Casimir bounds for Cr₆ as a singly bridged pair of triangles

All 6 sites are Cr³⁺ (s = 3/2). H = Σ J Sᵢ·Sⱼ over 7 bonds (model values, cm⁻¹):
J = 16 on 1–2, 1–3, 2–3, 4–5, 4–6, 5–6
J = 12 on 3–4
Bound E₀, the lowest of its 4096 energies, by splitting H into solvable pieces.

Bounds are rounded outwards (lower ones down, upper ones up). Gaps, the slack and its shares come from the printed numbers.

If H is a sum of pieces, E₀ is at least the sum of their lowest eigenvalues. S(A) sums the spins on the sites A, so S(A)² = Σ s(s+1) + 2Σ Sᵢ·Sⱼ. Two such spins of sizes a and b, coupled to c (written a ⊗ b → c), have S(A)·S(B) = [c(c+1) − a(a+1) − b(b+1)]/2. Images are under the 8 symmetries generated by (5 6), (1 2) and (1 5)(2 6)(3 4).

Minimizing each bond, E₀ ≥ −6×16×(3/2)×(3/2 + 1) − 12×(3/2)×(3/2 + 1) = −405. That would need S₃·S(1,2,4) = −3×3.75 = −11.25, below its minimum −8.25.

A star is a site with some of its neighbours. A linear program shares the couplings among stars:
  6 S₃·S(1,2,4) ≥ −6×(3/2)×(9/2 + 1) = −49.5; likewise S₄·S(3,5,6)
  8 S₁·S(2,3) ≥ −8×(3/2)×(3 + 1) = −48; likewise S₂·S(1,3), S₅·S(4,6) and S₆·S(4,5)
  2 S₃·S(1,2) ≥ −2×(3/2)×(3 + 1) = −12; likewise S₄·S(5,6)
Pairs in several pieces get their full J: 2×8 = 16 on 1–2; 8 + 6 + 2 = 16 on 1–3; 2×6 = 12 on 3–4 (and pairs equivalent by symmetry). So E₀ ≥ −2×49.5 − 4×48 − 2×12 = −315. No weights do better: ⟨Sᵢ·Sⱼ⟩ = −3 on 1–2, 1–3, 2–3, 4–5, 4–6, 5–6; −2.25 on 3–4 obeys all such inequalities at this energy. But it makes S(1,2,3)² = 11.25 + 2×(−3×3) = −6.75, below its minimum 0.75.

Adding triangles:
  8 S(1,2,3)² ≥ 8×(1/2)×(3/2) = 6; likewise S(4,5,6)²
  12 S₃·S₄ ≥ −12×(3/2)×(3/2 + 1) = −45
Subtract the squares' s(s+1) terms, 48×3.75 = 180. So E₀ ≥ 2×6 − 45 − 180 = −213.

S(A)², S(B)² and S(A)·S(B) commute, so mixed pieces are solvable too, bonded or not:
  6 S₃·S(1,2,4) + 1.5 S(1,2,4)² is least at 3/2 ⊗ 5/2 → 1: 6×(−5.25) + 1.5×8.75 = −18.375 [2 images]
  5 S(1,2,3)² ≥ 5×(1/2)×(3/2) = 3.75; likewise S(4,5,6)²
  −3 S₃·S(5,6) + 1.5 S(5,6)² is least at 3/2 ⊗ 1 → 5/2: −3×1.5 + 1.5×2 = −1.5 [2 images]
Pairs in several pieces get their full J: 10 + 2×3 = 16 on 1–2; 10 + 6 = 16 on 1–3; 3 − 3 = 0 on 1–4; 2×6 = 12 on 3–4 (and pairs equivalent by symmetry). Subtract the squares' s(s+1) terms, 45×3.75 = 168.75. So E₀ ≥ −2×18.375 + 2×3.75 − 2×1.5 − 168.75 = −201.

Any state's mean energy bounds E₀ from above. A collinear state with 2, 4 down frustrates 1–3, 5–6 and gives −4×36 − 27 + 2×36 = −99. In a coupled state Sᵢ acts as gᵢS(A) (projection theorem), with g = 1 at first. Joining A to B adds the energy K times the product S(A)·S(B), where K = Σ J gᵢgⱼ over the bonds between them:
  S₅ with S₆, 3/2 ⊗ 3/2 → 1: product (2 − 3.75 − 3.75)/2 = −2.75, K = 16, energy −44; g scales by 1/2 and 1/2.
  S₄ with S(5,6), 3/2 ⊗ 1 → 1/2: product (0.75 − 3.75 − 2)/2 = −2.5, K = 2×16×(1/2) = 16, energy −40; g scales by (3.75 − 2.5)/0.75 = 5/3 and −2/3.
  S₃ with S(4,5,6), 3/2 ⊗ 1/2 → 1: product (2 − 3.75 − 0.75)/2 = −1.25, K = 12×(5/3) = 20, energy −25; g scales by (3.75 − 1.25)/2 = 5/4 and −1/4.
  S₁ with S(3,4,5,6), 3/2 ⊗ 1 → 3/2: product (3.75 − 3.75 − 2)/2 = −1, K = 16×(5/4) = 20, energy −20; g scales by (3.75 − 1)/3.75 = 11/15 and 4/15.
  S(1,3,4,5,6) with S₂, 3/2 ⊗ 3/2 → 0: product (0 − 3.75 − 3.75)/2 = −3.75, K = 16×(11/15) + 16×(1/3) = 256/15, energy −64.
So E₀ ≤ −44 − 40 − 25 − 20 − 64 = −193, with S = 0.

method | certified E₀ | relative gap to −196.84
7 bonds | ≥ −405.00 | 106%
+ 12 stars | ≥ −315.00 | 60%
+ 2 triangles | ≥ −213.00 | 8.2%
6 pieces as above | ≥ −201.00 | 2.1%
SDP, ⟨O†O⟩ ≥ 0 for O linear in the spins (5 moments, <0.1 s) | ≥ −225.01 | 14%
SDP, O quadratic (33 moments, <0.1 s) | ≥ −199.08 | 1.1%
collinear | ≤ −99.00 | 50%
coupled | ≤ −193.00 | 2.0%
diagonalization (blocks ≤ 120, <0.1 s) | −196.85 to −196.84 | 0

Uncertified ⟨Sᵢ·Sⱼ⟩, averaged over images, in the ground state (coupled state in brackets): −2.75 (−2.75) on 1–2, −1.20 (−1.25) on 1–3, −2.68 (−2.08) on 3–4. The last split's slack, −196.84 + 201 = 4.16, divides among its pieces by how far their means in that state (from unrounded correlations) exceed their minima:
piece | mean | minimum | share with images
5 S(1,2,3)² | 4.8 | 3.75 | 50%
6 S₃·S(1,2,4) + 1.5 S(1,2,4)² | −17.86 | −18.375 | 25%
−3 S₃·S(5,6) + 1.5 S(5,6)² | −0.986 | −1.5 | 25%

Diagonalization finds S = 0 for the ground state. It puts other total spins, led by 1, above −188.65, so at least 8.19 cm⁻¹ higher.